28 + 6 unequal charges on the sphere S³ with the logarithmic repulsion −ln r

34 classical particles lie on the unit sphere in ℝ⁴: 28 of kind A with charge q = 1 and 6 of kind B with charge q = 3. A pair at chord distance r has the energy qq′ times −ln r. Enclose the lowest total energy E₀.

Bounds are rounded outwards (lower ones down, upper ones up). Unless stated otherwise, gaps come from the printed bounds, and shares of the gap are rounded so that they add up.

With t = x·y = 1 − r²/2, two unit charges have f(t) = −½ ln(2 − 2t). The zonal polynomials of S³ are P₁ = t, P₂ = (4t² − 1)/3, P₃ = 2t³ − t, P₄ = (16t⁴ − 12t² + 1)/5, … By the addition theorem, Σ_ij z_i z_j P_k(t_ij) ≥ 0 for any weights z.

First take z = q. Then any h = Σ c_k P_k ≤ f with c₁, c₂, … ≥ 0 gives E₀ ≥ [2116c₀ − 82h(1)]/2, as Σq = 46 and Σq² = 82. That is the Delsarte–Yudin problem for M = 1058/41 ≈ 25.805 equal particles. If their low multipoles vanished, a particle's partners would have Σ t^j = M⟨t^j⟩ − 1, with the uniform average ⟨t^j⟩, that is −1, 5.4512, −1, 2.2256, −1, 1.016, … The best h of degree m touches f at the nodes t of their Gauss or Radau rule, with weights w, and proves 41 Σ w f. The table uses the unrounded t and w.
m | t (w) | f(t) | lower bound
1 | −0.040 (24.8) | −0.3663 | −372.6
2 | −1 (4.75), 0.187 (20.05) | −0.6931, −0.2431 | −334.9
3 | −0.540 (11.56), 0.396 (13.24) | −0.5625, −0.09445 | −317.93
4 | −1 (1.51), −0.358 (12.56), 0.466 (10.73) | −0.6931, −0.4994, −0.03272 | −314.56
5 | −0.791 (4.15), −0.215 (11.22), 0.498 (9.43) | −0.6379, −0.4440, −0.002233 | −313.68

A single h touches f at the same t for all pairs, whatever their charges. Instead give pairs of the kinds a and b their own h_ab = c_ab + Σ G_k[a, b] P_k ≤ f. If the matrices G_k are positive semidefinite, each multipole term T_k = ½ Σ_ij q_i q_j G_k[a_i, a_j] P_k(t_ij) is nonnegative, and E is a constant plus Σ_pairs qq′(f − h_ab) + Σ T_k. A certificate of degree 4, checked in interval arithmetic, is
h_AA = −0.26628 + 0.6206 P₁ + 0.2835 P₂ + 0.1407 P₃ + 0.0508 P₄
h_AB = −0.26975 + 0.6006 P₁ + 0.2532 P₂ + 0.1044 P₃ + 0.0283 P₄
h_BB = −0.27531 + 0.5813 P₁ + 0.2262 P₂ + 0.0786 P₃ + 0.0158 P₄
The G_k pass an exact positivity test, with determinants 3.4×10⁻⁵, 1.7×10⁻⁵, 0.00016, 1.8×10⁻⁶. The constant is qq′c_ab for each pair, less ½q² Σ_k G_k[a, a] for each particle:
E₀ ≥ 378 × (−0.26628) + 504 × (−0.26975) + 135 × (−0.27531) − 14 × 1.0956 − 27 × 0.9019 = −313.46439.

Semidefinite programs give the best certificates. The middle columns are the dual optimum's nearest shell with at least 0.05 partners, as t (partners), and are uncertified.
degree | A around A | A around B | B around B | lower bound | seconds
1 | −0.004 (27) | −0.051 (28) | −0.1 (5) | −372.4 | 0.08
2 | 0.242 (22.31) | 0.169 (21.61) | 0.09 (4.54) | −334.5 | 0.1
4 | 0.576 (10.81) | 0.411 (12.66) | 0.255 (3.08) | −313.43 | 0.2
5 | 0.645 (7.95) | 0.424 (12.8) | 0.24 (2.9) | −311.973 | 0.3
7 | 0.652 (8.48) | 0.471 (6.92) | 0.291 (4.57) | −311.477 | 0.4
12 | 0.653 (8.39) | 0.473 (6.91) | 0.289 (4.57) | −311.468 | 0.7
20 | 0.653 (8.38) | 0.473 (6.91) | 0.289 (4.57) | −311.468 | 1.3

The best of 800 numerical descents has its nearest pairs in these ranges (up to four in a row).
pairs | t (partners) | energy of all such pairs
A around A | 0.75 to 0.56 (6.79), 0.47 to 0.34 (1), 0.27 to 0.13 (3.29), 0.07 to −0.87 (15.64) | −95.939
A around B | 0.53 to 0.36 (9.5), 0.04 to 0.005 (1.5), −0.07 to −0.11 (2), −0.2 to −0.27 (5.5) | −173.522
B around B | 0.33 to 0.27 (3), −0.32 (1.33), −0.46 (0.67) | −41.804
So −311.468 ≤ E₀ ≤ −311.265. Relative to the correlation energy (the 57.02 saved over random positions), the gap is 4.2% with a single h of degree 5, and with matrices 107% at degree 1, 41% at 2, 3.8% at 4, 1.2% at 5, 0.37% at 7, 0.36% at 12 and 0.36% at 20.

From unrounded values, the last gap comes from f − h on AB pairs (20%), f − h on AA pairs (17%), T₇ (17%), T₃ (12%) and other terms, each no larger (34% in all). In the degree-20 certificate, the top eigenvectors of G₁, G₂, …, times the charges, weight a B 2.87, 2.54, 2, 1.23, 0.3, −0.71 times as much as an A, against the charge ratio 3.